Is Seidl's plan optimal for two electrons with a softened Coulomb repulsion?

On a continuous line, the unit cells from x = 0 to 7 have constant densities ρ = A 0.1, B 0.15, C 0.25, D 0.35, E 0.55, F 0.35, G 0.25. Pairs at distance d repel with w = 1/√(d² + 20.25). V is the least mean repulsion of any plan, a joint distribution of the 2 positions with density ρ.

Bounds on V are rounded outwards (lower ones down, upper ones up), and percentages come from the printed numbers. Numbers after “at least” are rounded down, and those after “within” up, as is the constant κ.

With ∫xρ = 8.15 and ∫x²ρ ≈ 38.67, the mean d² of a pair is at most 2(38.67 − 66.42/2) ≈ 10.9, which would need a fixed centre of mass. As w is falling and convex in d², V ≥ 0.179.

The running totals of ρ are 0.1, 0.25, 0.5, 0.85, 1.4, 1.75, 2. Seidl's plan puts particles where they reach t and t + 1, for t uniform in (0, 1), moving linearly through
t | positions | repulsion, at the unrounded positions
0 | 0, 4.27 | 0.161
0.1 | 1, 4.45 | 0.176
0.25 | 2, 4.73 | 0.190
0.4 | 2.6, 5 | 0.196
0.5 | 3, 5.29 | 0.198
0.75 | 3.71, 6 | 0.198
0.85 | 4, 6.4 | 0.196
1 | 4.27, 7 | 0.190
Integrating over t gives V ≤ 0.19121625. The plan would be optimal if w were convex in d, but w is concave below d ≈ 3.18. The tangent at d = 5.73 stays under w down to 0, and using it on that stretch makes w convex and gives V ≥ 0.18275098. The two differ because neighbours come within 2.29.

A plan on cell centres becomes a continuous one, with the same distances, when all particles slide together across their cells. This one gives V ≤ 0.18918:
probability | cells | d | repulsion, rounded
0.1 | AF | 5 | 0.14866
0.15 | BF | 4 | 0.16609
0.25 | CG | 4 | 0.16609
0.25 | DE | 1 | 0.21693
0.1 | DF | 2 | 0.20307
0.15 | EE | 0 | 0.22222

For a lower bound, take any plan and round each coordinate up or down at random, independently and without bias, to a mesh of spacing h. That adds a variance of h²/6 on average, so if w″ ≤ κ the repulsion rises by at most κh²/6 for each pair. Here w″ peaks at d² = 30.375, and κ = 0.00223 suffices. Whatever the plan, each cell's weight goes equally to its ends, giving node occupations m. So for any potential u on the nodes, the rounded plan costs at least the mesh bound, Σmu + min(repulsion − Σu), minimized over all their configurations. For h = 1, with an optimal u rounded:
x = 0, 1, 2, 3, 4, 5, 6, 7: m = 0.05, 0.125, 0.2, 0.3, 0.45, 0.45, 0.3, 0.125; u = 0, 0.01743, 0.0356, 0.05441, 0.06827, 0.06298, 0.04481, 0.026
Rounded down, Σmu is 0.101377 and the minimum is 0.085678, with particles at 0 and 5.

Finer meshes, with upper bounds from sliding plans across cells of side h (the best of which stands for V in gap/V), give
h | nodes | mesh bound | κh²/6, rounded up | V ≥ | V ≤ | gap/V | time
1 | 8 | 0.18705 | 0.00038 | 0.18667 | 0.18918 | 1.3% | 0.01 s
1/2 | 15 | 0.18763 | 0.00010 | 0.18753 | 0.18821 | 0.36% | <0.01 s
1/4 | 29 | 0.187854 | 0.000024 | 0.187830 | 0.187988 | 0.084% | 0.01 s
1/8 | 57 | 0.187903 | 0.000006 | 0.187897 | 0.187937 | 0.021% | 0.02 s
1/16 | 113 | 0.1879139 | 0.0000015 | 0.1879124 | 0.1879227 | 0.0055% | 0.04 s
1/32 | 225 | 0.18791701 | 0.00000037 | 0.18791664 | 0.18791901 | 0.0013% | 0.1 s

In the finest mesh plan, particles can coincide, and the centre of mass has variance 0.32, against 0.90 in Seidl's. A particle's mean distance to its nearest neighbour, by its cell, is (uncertified)
cell | A | B | C | D | E | F | G
Seidl's plan | 3.86 | 3.09 | 2.48 | 2.30 | 2.94 | 2.30 | 2.48
mesh plan | 4.71 | 4.07 | 3.71 | 1.74 | 0.66 | 4.03 | 3.71

The best of these bounds are 0.18791664 ≤ V ≤ 0.18791901, so Seidl's plan is too high by at least 1.7%. Changing the range in w = 1/√(d² + s), and taking the better of the mesh h = 1/16 and the bounds from Seidl's plan:
s | V ≥ | V ≤ | Seidl's plan | which is
2.25 | 0.3323 | 0.3324 | 0.3324 | optimal, as the tangent at d = 1.91 leaves w unchanged at all its distances
6.25 | 0.274564 | 0.274599 | 0.275510 | too high by at least 0.33%
49 | 0.1311 | 0.1312 | 0.1334 | too high by at least 1.6%
182.25 | 0.072086 | 0.072088 | 0.072638 | too high by at least 0.76%